A local energy with a node for a cubic potential in three dimensions

(a) A particle in three dimensions has H = −∇² + V with V = 9r³ − 9r² − r (ħ²/2m = 1). E₀ < E₁ < … are its levels among radial states. Bound the excited level E₁.
(b) E₀ < E₁ < … are its levels with angular momentum ℓ = 1. The rest is as in (a).

Bounds are rounded outwards (lower ones down, upper ones up). Gaps and percentages come from the rounded numbers as printed.

(a) Here ∇²ψ = ψ″ + 2ψ′/r, with weight r².

Let ξ = P exp(−∫W dr) have one node. States that vanish at ξ's node form a subspace of codimension one, on which Barta's argument works on each side, so E₁ ≥ inf U with U = Hξ/ξ = V + div W − W² + (2WP′ − ∇²P)/P and div W = W′ + 2W/r. W is chosen to cancel the pole, and primes mean d/dr.

Take P = r − 2/3 and W = 9r/4. Then
  2WP′ − ∇²P = 9r/2 − 2/r = (9/2 + 3/r)(r − 2/3)
  V + div W − W² = 9r³ − 225r²/16 − r + 27/4
  U = 9r³ − 225r²/16 − r + 45/4 + 3/r
  r(U − 23/3) = 9r⁴ − 225r³/16 − r² + 43r/12 + 3 = r(r − 7/6)²(9r + 111/16) + (47/16)(r − 1)² + r/64 + 1/16 ≥ 0
so E₁ ≥ 23/3 > 7.6.

Take P = r − 4/5 and W = 3r − 23/20. Then
  2WP′ − ∇²P = 6r − 23/10 − 2/r = (6 + 5/(2r))(r − 4/5)
  V + div W − W² = 9r³ − 18r² + 59r/10 + 3071/400 − 23/(10r)
  U = 9r³ − 18r² + 59r/10 + 5471/400 + 1/(5r)
  r(U − 262/25) = 9r⁴ − 18r³ + 59r²/10 + 1279r/400 + 1/5 = r(r − 23/20)²(9r + 27/10) + (83/400)(r − 9/10)² + r/4000 + 1277/40000 ≥ 0
so E₁ ≥ 262/25 > 10.4.

Upper bound. The eigenvalues of H on any two-dimensional subspace, its Ritz values, lie above E₀ and E₁ in turn. Take φ = r^(5/2) e^(−5r) and the orthogonal χ = (r − 4/5)φ. Matrix elements are taken as (g, Hh) = ∫(g′h′ + Vgh). Averaging over the normalized φ², ⟨rⁿ⁺¹⟩/⟨rⁿ⟩ = (n + 8)/10, so ⟨1/r²⟩ = 50/21, ⟨1/r⟩ = 10/7, ⟨r⟩ = 4/5, ⟨r²⟩ = 18/25, ⟨r³⟩ = 18/25, ⟨r⁴⟩ = 99/125 and ⟨r⁵⟩ = 594/625. Then
  (φ, Hφ) = ⟨9r³ − 9r² − r + 25 − 25/r + 25/(4r²)⟩ = 162/25 − 162/25 − 4/5 + 25 − 250/7 + 625/42 = 101/30
  (φ, Hχ) = ⟨9r⁴ − 81r³/5 + 31r²/5 + 129r/5 − 50 + 115/(4r) − 5/r²⟩ = 891/125 − 1458/125 + 558/125 + 516/25 − 50 + 575/14 − 250/21 = −199/750
  (χ, Hχ) = ⟨9r⁵ − 117r⁴/5 + 479r³/25 + 521r²/25 − 1891r/25 + 305/4 − 30/r + 4/r²⟩ = 5346/625 − 11583/625 + 8622/625 + 9378/625 − 7564/125 + 305/4 − 300/7 + 200/21 = 9191/7500
  ‖χ‖² = ⟨r² − 8r/5 + 16/25⟩ = 18/25 − 32/25 + 16/25 = 2/25
The Ritz values solve (E − 101/30)(E − 9191/600) = 39601/45000, so E₀ ≤ 3737/400 − √((7171/1200)² + 39601/45000) < 3.3 and E₁ ≤ 3737/400 + √((7171/1200)² + 39601/45000) < 15.4.

So 10.4 ≤ E₁ ≤ 15.4, a gap of 48% of the spacing E₁ − E₀ (10.4). Numerically (uncertified) E₁ ≈ 12.90. On the same scale the lower bounds 7.6 and 10.4 miss it by 51% and 24%, and the upper by 24%.

(b) Writing ψ = rYf(r), with Y a spherical harmonic, makes f a radial function in 5 dimensions, with ∇²f = f″ + 4f′/r and weight r⁴.

States that vanish at ξ's node form a subspace of codimension one, on which Barta's argument works on each side, so E₁ ≥ inf U with U = Hξ/ξ = V + div W − W² + (2WP′ − ∇²P)/P and div W = W′ + 4W/r.

Take P = r − 1 and W = 2r. Then
  2WP′ − ∇²P = 4r − 4/r = (4 + 4/r)(r − 1)
  V + div W − W² = 9r³ − 13r² − r + 10
  U = 9r³ − 13r² − r + 14 + 4/r
  r(U − 51/4) = 9r⁴ − 13r³ − r² + 5r/4 + 4 = 9(r² − 13r/18 − 5/12)² + (65/36)(r − 15/13)² + 7/208 ≥ 0
so E₁ ≥ 51/4 > 12.7.

Take P = r − 1 and W = 3r − 1. Then
  2WP′ − ∇²P = 6r − 2 − 4/r = (6 + 4/r)(r − 1)
  V + div W − W² = 9r³ − 18r² + 5r + 14 − 4/r
  U = 9r³ − 18r² + 5r + 20
  U − 78/5 = 9r³ − 18r² + 5r + 22/5 = 9r(r − 7/6)² + 3(r − 29/24)² + 19/960 ≥ 0
so E₁ ≥ 78/5 = 15.6.

Upper bound. Take φ = r³ e^(−6r) and the orthogonal χ = (r − 11/12)φ. Averaging over the normalized φ², ⟨rⁿ⁺¹⟩/⟨rⁿ⟩ = (n + 11)/12, so ⟨1/r²⟩ = 8/5, ⟨1/r⟩ = 6/5, ⟨r⟩ = 11/12, ⟨r²⟩ = 11/12, ⟨r³⟩ = 143/144, ⟨r⁴⟩ = 1001/864 and ⟨r⁵⟩ = 5005/3456. Then
  (φ, Hφ) = ⟨9r³ − 9r² − r + 36 − 36/r + 9/r²⟩ = 143/16 − 33/4 − 11/12 + 36 − 216/5 + 72/5 = 1673/240
  (φ, Hχ) = ⟨9r⁴ − 69r³/4 + 29r²/4 + 443r/12 − 75 + 45/r − 33/(4r²)⟩ = 1001/96 − 3289/192 + 319/48 + 4873/144 − 75 + 54 − 66/5 = −1201/2880
  (χ, Hχ) = ⟨9r⁵ − 51r⁴/2 + 369r³/16 + 1453r²/48 − 16537r/144 + 493/4 − 209/(4r) + 121/(16r²)⟩ = 5005/384 − 17017/576 + 5863/256 + 15983/576 − 181907/1728 + 493/4 − 627/10 + 121/10 = 52559/34560
  ‖χ‖² = ⟨r² − 11r/6 + 121/144⟩ = 11/12 − 121/72 + 121/144 = 11/144
The Ritz values solve (E − 1673/240)(E − 52559/2640) = 1442401/633600, so E₀ ≤ 11827/880 − √((8539/1320)² + 1442401/633600) < 6.8 and E₁ ≤ 11827/880 + √((8539/1320)² + 1442401/633600) < 20.1.

So 15.6 ≤ E₁ ≤ 20.1, a gap of 37% of the spacing E₁ − E₀ (12.1). Numerically (uncertified) E₁ ≈ 18.51. On the same scale the lower bounds 12.7 and 15.6 miss it by 48% and 24%, and the upper by 13%.